Which solvable potential comes closest to a string-breaking potential for bottom–charm mesons?

In the continuum in three dimensions, H = −0.4∇² + V(r), in GeV and GeV⁻¹, for a reduced mass of 1.25, with V(r) = −0.5/r + (1 − e^(−0.2r)). With n radial nodes, bound the levels (n = 0, ℓ = 3), (n = 2, ℓ = 1), (n = 0, ℓ = 4) and (n = 2, ℓ = 3) by pointwise comparison with solvable potentials. Errors, in brackets, are relative to the binding energy below V(∞) = 1.

Bounds are rounded outwards (lower ones down, upper ones up). Errors and the gap come from the printed numbers.

Let U be V plus the centrifugal term. If U − W ≥ c everywhere, min–max puts each level above c plus W's level, and U − W ≤ c puts it below. Each c is proved in interval arithmetic, for rounded parameters. Only some of the forms tried are listed. On each side the last is the best, leaving aside any that barely improves on a simpler one. Errors are measured from the middle of the node count's interval.

For n = 0, ℓ = 3, U = −0.5/r + (1 − e^(−0.2r)) + 4.8/r², and a validated node count gives 0.80470 < E < 0.80471.
- The Coulomb form, W = 0.4[s(s − 1)/r² − b/r], has the level 0.4[−b²/(2n + 2s)²]. With s = 4 and b = 5.84: W = 4.8/r² − 2.336/r and U − W ≥ 0.9993, tightest at r ≈ 5.0 and ∞. Adding 0.4[−(5.84/8)²] ≈ −0.2132 gives E ≥ 0.786 (9.6%).
- The Pöschl–Teller form, W = 0.4[α²s(s − 1)/sinh²(αr) − α²b(b + 1) sech²(αr)], has the level 0.4[−α²(b − s − 2n)²] if b > s + 2n. With α = 0.17, s = 3.44 and b = 6.49: W = 0.097030016/sinh²(0.17r) − 0.561932756 sech²(0.17r) and U − W ≥ 0.91041, tightest at r ≈ 3.6 and 6.9. Adding 0.4[−(0.17·3.05)²] ≈ −0.10754 gives E ≥ 0.8028 (0.98%).
- From below, the search found no gain from moving s away from 4 in the Coulomb form.
- Pöschl–Teller, with α = 0.15, s = 4 and b = 8.5: W = 0.108/sinh²(0.15r) − 0.72675 sech²(0.15r) and U − W ≤ 1.0009, tightest at r ≈ 5.6 and ∞. Adding 0.4[−(0.15·4.5)²] ≈ −0.1823 gives E ≤ 0.819 (7.3%).
- Kratzer, with s = 5.37 and b = 10.5: W = 9.38676/r² − 4.2/r and U − W ≤ 1.18924, tightest at r ≈ 4.3 and 8.9. Adding 0.4[−(10.5/10.74)²] ≈ −0.38232 gives E ≤ 0.8070 (1.2%).
- The trigonometric Rosen–Morse form, W = 0.4[s(s − 1)α²/sin²(αr) − bα cot(αr)], has the level 0.4[−b²/(2n + 2s)² + α²(n + s)²] inside a wall at π/α. With α = 0.076, s = 5.02 and b = 8.69: W = 0.04662479616/sin²(0.076r) − 0.264176 cot(0.076r) and U − W ≤ 1.0476, tightest at r ≈ 3.8 and 7.3. Adding 0.4[0.38152² − (8.69/10.04)²] ≈ −0.24144 gives E ≤ 0.8062 (0.77%).
The gap is 1.7%. This is how far the two best curves lie from U:
r | 2.9 | 4.2 | 5.8 | 7.7 | 10
probability inside r | 2% | 16% | 51% | 84% | 98%
Pöschl–Teller, below | 0.00442 | 0.00056 | 0.00075 | 0.00072 | 0.00864
trigonometric Rosen–Morse, above | 0.00554 | 0.00040 | 0.00075 | 0.00009 | 0.00522

For n = 2, ℓ = 1, U = −0.5/r + (1 − e^(−0.2r)) + 0.8/r², and a validated node count gives 0.8725 < E < 0.8726.
- Coulomb, with s = 2 and b = 5.84: W = 0.8/r² − 2.336/r and U − W ≥ 0.9993, tightest at r ≈ 5.0 and ∞. Adding 0.4[−(5.84/8)²] ≈ −0.2132 gives E ≥ 0.786 (68%).
- Pöschl–Teller, with α = 0.18, s = 1.48 and b = 7.38: W = 0.009206784/sinh²(0.18r) − 0.801503424 sech²(0.18r) and U − W ≥ 0.9036, tightest at r ≈ 1.5 and 9.3. Adding 0.4[−(0.18·1.9)²] ≈ −0.0468 gives E ≥ 0.856 (13%).
- Pöschl–Teller, with α = 0.13, s = 2 and b = 9.35: W = 0.01352/sinh²(0.13r) − 0.6541821 sech²(0.13r) and U − W ≤ 1, tightest at r ≈ 7.1 and ∞. Adding 0.4[−(0.13·3.35)²] ≈ −0.0759 gives E ≤ 0.925 (41%).
- Kratzer, with s = 3.49 and b = 8.56: W = 3.47604/r² − 3.424/r and U − W ≤ 1.1351, tightest at r ≈ 2.4 and 13. Adding 0.4[−(8.56/10.98)²] ≈ −0.2431 gives E ≤ 0.892 (15%).
- Trigonometric Rosen–Morse, with α = 0.095, s = 2.92 and b = 6.32: W = 0.020239104/sin²(0.095r) − 0.24016 cot(0.095r) and U − W ≤ 0.9639, tightest at r ≈ 1.8 and 10. Adding 0.4[0.4674² − (6.32/9.84)²] ≈ −0.0776 gives E ≤ 0.887 (11%).

For n = 0, ℓ = 4, U = −0.5/r + (1 − e^(−0.2r)) + 8/r², and a validated node count gives 0.894970 < E < 0.894971.
- Pöschl–Teller, with α = 0.14, s = 4.17 and b = 7.21: W = 0.103636176/sinh²(0.14r) − 0.464081744 sech²(0.14r) and U − W ≥ 0.96634, tightest at r ≈ 9.5. Adding 0.4[−(0.14·3.04)²] ≈ −0.07245 gives E ≥ 0.8938 (1.1%).
- Pöschl–Teller, with α = 0.14, s = 5 and b = 8.51: W = 0.1568/sinh²(0.14r) − 0.634491984 sech²(0.14r) and U − W ≤ 1.00025, tightest at r ≈ 6.9 and ∞. Adding 0.4[−(0.14·3.51)²] ≈ −0.09659 gives E ≤ 0.9037 (8.3%).
- Kratzer, with s = 6.17 and b = 10.6: W = 12.75956/r² − 4.24/r and U − W ≤ 1.1915, tightest at r ≈ 8.9. Adding 0.4[−(10.6/12.34)²] ≈ −0.29515 gives E ≤ 0.8964 (1.4%).
- The Eckart form, W = 0.4[s(s − 1)α²/sinh²(αr) − bα coth(αr)], has the level 0.4[−b²/(2n + 2s)² − α²(n + s)²] if b > 2α(n + s)². With α = 0.048, s = 6.38 and b = 11.8: W = 0.03163336704/sinh²(0.048r) − 0.22656 coth(0.048r) and U − W ≤ 1.27541, tightest at r ≈ 5.0. Adding 0.4[−(11.8/12.76)² − 0.30624²] ≈ −0.379589 gives E ≤ 0.89583 (0.82%).

For n = 2, ℓ = 3, U = −0.5/r + (1 − e^(−0.2r)) + 4.8/r², and a validated node count gives 0.97010 < E < 0.97011.
- Pöschl–Teller, with α = 0.13, s = 3.22 and b = 8.45: W = 0.048323184/sinh²(0.13r) − 0.5398029 sech²(0.13r) and U − W ≥ 0.97612, tightest at r ≈ 3.5 and 15. Adding 0.4[−(0.13·1.23)²] ≈ −0.01023 gives E ≥ 0.9658 (14%).
- Pöschl–Teller, with α = 0.11, s = 4 and b = 9.38: W = 0.05808/sinh²(0.11r) − 0.471243696 sech²(0.11r) and U − W ≤ 1, tightest at r ≈ 11 and ∞. Adding 0.4[−(0.11·1.38)²] ≈ −0.00922 gives E ≤ 0.9908 (69%).
- Kratzer, with s = 4.82 and b = 8.42: W = 7.36496/r² − 3.368/r and U − W ≤ 1.1312, tightest at r ≈ 2.4 and 13. Adding 0.4[−(8.42/13.64)²] ≈ −0.15242 gives E ≤ 0.9788 (29%).
- Eckart, with α = 0.071, s = 5.65 and b = 12.3: W = 0.052975869/sinh²(0.071r) − 0.34932 coth(0.071r) and U − W ≤ 1.34933, tightest at r ≈ 4.0, 15 and ∞. Adding 0.4[−(12.3/15.3)² − 0.54315²] ≈ −0.37652 gives E ≤ 0.9729 (9.3%).

By these comparisons, the step from (n = 0, ℓ = 3) up to (n = 2, ℓ = 1) is between 0.049 and 0.085, which proves their order.